Certified bond orders and spin densities of the anion of glyoxal in the Hubbard model

The neutral parent is C₂H₂O₂, with the SMILES O=CC=O. Its four heavy atoms, numbered in that order, have one π orbital each, and the three bonds are 1–2–3–4. The Hamiltonian is H = −t Σ hᵢⱼ + Σ εᵢnᵢ + U Σ nᵢ↑nᵢ↓, where hᵢⱼ = Σσ (c†ᵢσ cⱼσ + h.c.) hops along a bond. Here t = 1 and U = 1.5, so energies are in units of t. The site energy εᵢ is −1 on oxygens 1 and 4, and 0 elsewhere.

Consider the lowest state of this finite lattice model with five π electrons and total spin S = Sᶻ = 1/2, or the equal mixture if there are several. We bound its expectation values of nine local operators X, such as h₁₂, Sᶻ₁, n₂↑n₂↓ and S₂·S₃. A bond's order is ⟨hᵢⱼ⟩/2.

Bounds are rounded outwards (lower ones down, upper ones up). Ratios and percentages come from the printed numbers.

The Hückel levels are −2, −1.414, 0 and 1.414, so five free electrons leave an open shell, with one in the orbital at 0. Atom by atom, the frontier orbital is (0.50, −0.50, −0.50, 0.50) at 0. A numerical eigenvector of spin 1/2 over 24 determinants shows that the lowest doublet has ⟨H⟩ ≤ −4.5269, against −4.4429 for the best determinant found, a correlation energy of 0.0840. So that doublet's ⟨X⟩ lies between the least and greatest values over all moments that obey its ceiling on ⟨H⟩, make ⟨A†B⟩ a positive semidefinite matrix, and have ⟨A†Z⟩ = 0 for Z = Σnᵢ − 5 and the total Sᶻ − 1/2 and S⁺. They are also invariant under the symmetry (1↔4, 2↔3). A and B run over 1, cᵢσ, nᵢ, nᵢ↑nᵢ↓, cᵢ↑cᵢ↓ and the spins Sᵢ and the families below, together with adjoints, spin-rotated images and i ↔ j.

level | added | moments | ⟨H⟩ ≥ | room under the ceiling | room/correlation energy | seconds for all X
1 | nᵢ↓cᵢ↑ on the 4 atoms | 72 | −4.5840 | 0.0571 | 68% | 1.0
2 | Sᶻᵢcⱼ↑ + S⁻ᵢcⱼ↓ on the 3 bonds | 111 | −4.5376 | 0.0107 | 13% | 1.3
3 | Sᶻᵢcₖ↑ + S⁻ᵢcₖ↓ on the 2 pairs i, k two bonds apart; c†ⱼ↓cᵢ↑cᵢ↓ on the 3 bonds; nᵢcⱼ↑ on the 3 bonds | 254 | −4.5271 | 0.0002 | 0.24% | 3.9
4 | stationarity conditions, ⟨[H, A†B]⟩ = 0, true of any eigenstate, for A and B of the form cᵢ↑ or nᵢ↓cᵢ↑ | 254 | −4.5271 | 0.0002 | 0.24% | 3.6

Each end of each interval on ⟨X⟩ has its own verified certificate.

X | free electrons | level 1 | level 2 | level 3 | level 4 | symmetry-averaged trial state
h₁₂ | 1.207 | [1.10, 1.37] | [1.177, 1.297] | [1.2394, 1.2529] | [1.2460, 1.2463] | 1.2462
h₂₃ | 1.207 | [0.90, 1.41] | [1.11, 1.32] | [1.2006, 1.2246] | [1.2124, 1.2127] | 1.2126
h₁₂ − h₂₃ | 0.000 | [−0.29, 0.44] | [−0.14, 0.18] | [0.0156, 0.0514] | [0.0333, 0.0339] | 0.0336
Sᶻ₁ | 0.125 | [0.087, 0.218] | [0.129, 0.187] | [0.1563, 0.1614] | [0.1588, 0.1589] | 0.1589
Sᶻ₂ | 0.125 | [0.032, 0.163] | [0.063, 0.121] | [0.0886, 0.0937] | [0.0911, 0.0912] | 0.0911
n₁↑n₁↓ | 0.627 | [0.396, 0.594] | [0.472, 0.555] | [0.5119, 0.5214] | [0.5166, 0.5167] | 0.5167
n₂↑n₂↓ | 0.185 | [0.125, 0.262] | [0.172, 0.232] | [0.2014, 0.2082] | [0.2047, 0.2049] | 0.2048
S₁·S₂ | −0.113 | [−0.31, 0.34] | [−0.187, −0.140] | [−0.1657, −0.1604] | [−0.1632, −0.1629] | −0.1631
S₂·S₃ | −0.113 | [−0.46, 0.25] | [−0.220, −0.129] | [−0.1731, −0.1631] | [−0.1684, −0.1678] | −0.1681

Level 2 proves that the interaction lowers ⟨S₂·S₃⟩. Level 3 proves that bond 1–2 has a higher order than 2–3 and that the interaction raises ⟨n₂↑n₂↓⟩. Subtracting level 4's intervals of h₁₂ and h₂₃ would give [0.0333, 0.0339], about the same as bounding the difference itself.

A worse trial state raises the ceiling. At level 3 the interval for h₂₃ then grows like this:

ceiling raised by | room | interval | width/√room
0 | 0.0002 | [1.2006, 1.2246] | 1.7
0.0001 | 0.0003 | [1.1968, 1.2284] | 1.8
0.0004 | 0.0006 | [1.1887, 1.2363] | 1.9
0.002 | 0.0022 | [1.1647, 1.2596] | 2.0

From the first row to the third, the width goes as the room to the power 0.62.